Band minimum with Rashba spin–orbit coupling, in a hexagonal lattice with plane group p6mm

A spin-½ particle in the infinite plane has H = p² + 1.5 p₁σy − 1.5 p₂σx + V, where p₁ and p₂ are the components of −i∇ along ∇x and across it (on the side of ∇y), and

V = 0.2 C₁ − 0.2 C₂ − 0.1 C₃
C₁ = cos x + cos y + cos(x − y)
C₂ = cos 2x + cos 2y + cos(2x − 2y)
C₃ = cos 3x + cos 3y + cos(3x − 3y)

The coordinates are the phases bᵢ·r of the cell's reciprocal basis, so ∇² = ∂x² + ∂x∂y + ∂y², with energies in units of ħ²b₁²/2m. Reciprocal vectors G = (h, j) have integer entries, and |G|² = h² + hj + j². Bound its least energy E₁ over all Bloch vectors.

Bounds are rounded outwards (lower ones down, upper ones up), and squared distances are rounded up. Percentages come from the printed numbers.

Term by term V ≥ −(0.2×3 + 0.2×3 + 0.1×3) = −1.5, and subdividing the cell proves V ≥ v = −0.701. First bound E₀, the least energy of p² + V, whose eigenfunction is positive and so fully symmetric.

function | t = p² | mean square
f₁ = 1 | 0 | 1
f₂ = cos x + cos y + cos(x − y) | 1 | 3/2
f₃ = cos(2x − y) + cos(x − 2y) + cos(x + y) | 3 | 3/2
f₄ = cos 2x + cos 2y + cos(2x − 2y) | 4 | 3/2
f₅ = cos(3x − 2y) + cos(3x − y) + cos(2x − 3y) + cos(2x + y) + cos(x − 3y) + cos(x + 2y) | 7 | 3
f₆ = cos 3x + cos 3y + cos(3x − 3y) | 9 | 3/2
f₇ = cos(4x − 3y) + cos(4x − y) + cos(3x − 4y) + cos(3x + y) + cos(x − 4y) + cos(x + 3y) | 13 | 3
f₈ = cos 4x + cos 4y + cos(4x − 4y) | 16 | 3/2

C₁f₁ = f₂
C₂f₁ = f₄
C₃f₁ = f₆
Vf₁ = 0.2 f₂ − 0.2 f₄ − 0.1 f₆
C₁f₂ = (3/2) f₁ + f₂ + f₃ + (1/2) f₄
C₂f₂ = (1/2) f₂ + f₃ + (1/2) f₅ + (1/2) f₆
C₃f₂ = (1/2) f₄ + (1/2) f₅ + (1/2) f₇ + (1/2) f₈
Vf₂ = 0.3 f₁ + 0.1 f₂ + 0.05 f₄ − 0.15 f₅ − 0.1 f₆ − 0.05 f₇ − 0.05 f₈

Orthogonal to f₁ and f₂, p² + V ≥ t + v ≥ 3 − 0.701 = 2.299. So E = −0.073 is a lower bound if the Schur complement of p² + V − E on f₁ and f₂ is nonnegative. Each other function lowers that by at most the product of its couplings over t + v − E, which leaves [[a, b], [b, c]], with
a = 0.073 − 0.06/3.372 − 0.015/8.372 ≥ 0.0534
c = 1.7595 − 0.00375/3.372 − 0.0675/6.372 − 0.015/8.372 − 0.0075/12.372 − 0.00375/15.372 ≥ 1.7451
|b| = |0.3 + 0.015/3.372 − 0.015/8.372| ≤ 0.3027
As a > 0 and ac ≥ b², E₀ ≥ −0.073. From above, f₁ + u f₂ has energy (0.6 u + 1.65 u²)/(1 + 1.5 u²), and u = −0.17 gives E₀ ≤ −0.052. More functions give −0.0697 ≤ E₀ ≤ −0.0696.

Without V the least energy is min [p² − 1.5 |p|] = −0.5625, so E₁ ≥ −1.264. Multiplying the minimizing spinor plane wave by that eigenfunction gives E₁ ≤ E₀ − 0.5625 ≤ −0.632. Completing squares, H = (p₁ + 0.75σy)² + (p₂ − 0.75σx)² − 1.125 + V. A gauge field, even a matrix one, can't bring the kinetic energy below that of the spinor's modulus, so this diamagnetic inequality gives E₁ ≥ E₀ − 1.125 ≥ −1.195. Or give a share s of p² to the spin terms and the rest to V, and add the two parts' least energies. These rows include the best of s = 0.1, 0.2, …, 0.9:

s | spin part ≥ | lattice part ≥ | E₁ ≥
0.6 | −0.938 | −0.145 | −1.083
0.8 | −0.704 | −0.224 | −0.928

V's symmetries, with the spin turned to match, and time reversal leave 1/12 of the zone, a triangle with corners Γ = (0, 0), M = (1/2, 0) and K = (1/3, 1/3). Keep 146 spinor waves, and use H ≥ p² − 1.5 |p| − 0.701 on the rest, with |p| ≥ |G| − max |k|, in a Schur complement at energy 0.4, to get a lower matrix. Cut the domain into cells, and let μ be the lower matrix's least eigenvalue at k, which is at most the lowest band there. For any point c, μ − |k − c|² is concave in k, so its least value at the corners bounds the whole cell. With rounded entries, eight triangles give E₁ ≥ −0.731:

corners | μ there | c | squared distance to c | least difference
Γ, (1/4, 0), (1/12, 1/12) | −0.688, −0.724, −0.717 | (0.19, 0) | 0.037, 0.004, 0.010 | −0.728
(1/12, 1/12), (1/6, 1/24), (1/6, 1/6) | −0.717, −0.722, −0.725 | (0.17, 0.12) | 0.013, 0.007, 0.003 | −0.730
(1/6, 1/24), (1/4, 0), (1/6, 1/6) | −0.722, −0.724, −0.725 | (0.21, 0.09) | 0.007, 0.007, 0.005 | −0.731
(1/6, 1/6), (1/3, 1/12), (1/4, 1/4) | −0.725, −0.716, −0.711 | (0.21, 0.15) | 0.002, 0.012, 0.016 | −0.728
(1/4, 0), (1/3, 1/12), (1/6, 1/6) | −0.724, −0.716, −0.725 | (0.21, 0.09) | 0.007, 0.015, 0.005 | −0.731
(1/4, 0), M, (1/3, 1/12) | −0.724, −0.693, −0.716 | (0.31, 0) | 0.004, 0.037, 0.010 | −0.730
(1/4, 1/4), (1/3, 1/12), K | −0.711, −0.716, −0.695 | (0.33, 0.17) | 0.007, 0.008, 0.028 | −0.724
(1/3, 1/12), M, K | −0.716, −0.693, −0.695 | (0.33, 0.17) | 0.008, 0.029, 0.028 | −0.724

Ritz's value at about (0.156, 0.148), found by the bisection below, gives E₁ ≤ −0.724614. The slack is the distance to the best upper bound, as a share of E₀ − E₁ ≈ 0.655. Now bisect the worst cell repeatedly, each half keeping its parent's bound if that is better. Here the corner values and distances aren't rounded.

method | E₁ ≥ | slack | time
diamagnetic | −1.195 | 72% | –
sharing, s = 0.8 | −0.928 | 31% | –
one triangle | −0.775 | 7.7% | 19 ms
eight triangles | −0.7294 | 0.73% | 0.2 s
30 triangles | −0.72520 | 0.089% | 0.8 s
120 triangles | −0.724631 | 0.0026% | 3.5 s

So −0.724631 ≤ E₁ ≤ −0.724614. At Γ the band is at least −0.688, so the minimum isn't there. The spin terms gain between 1.16 and 1.17 times what they do without V. At other couplings:

spin–orbit terms times | E₀ − E₁ | without V | a near-best k
0.5 | [0.172, 0.173] | 0.141 | (0.33, 0.33)
1 | [0.654, 0.656] | 0.563 | (0.16, 0.15)
1.5 | [1.404, 1.406] | 1.266 | (0.16, 0)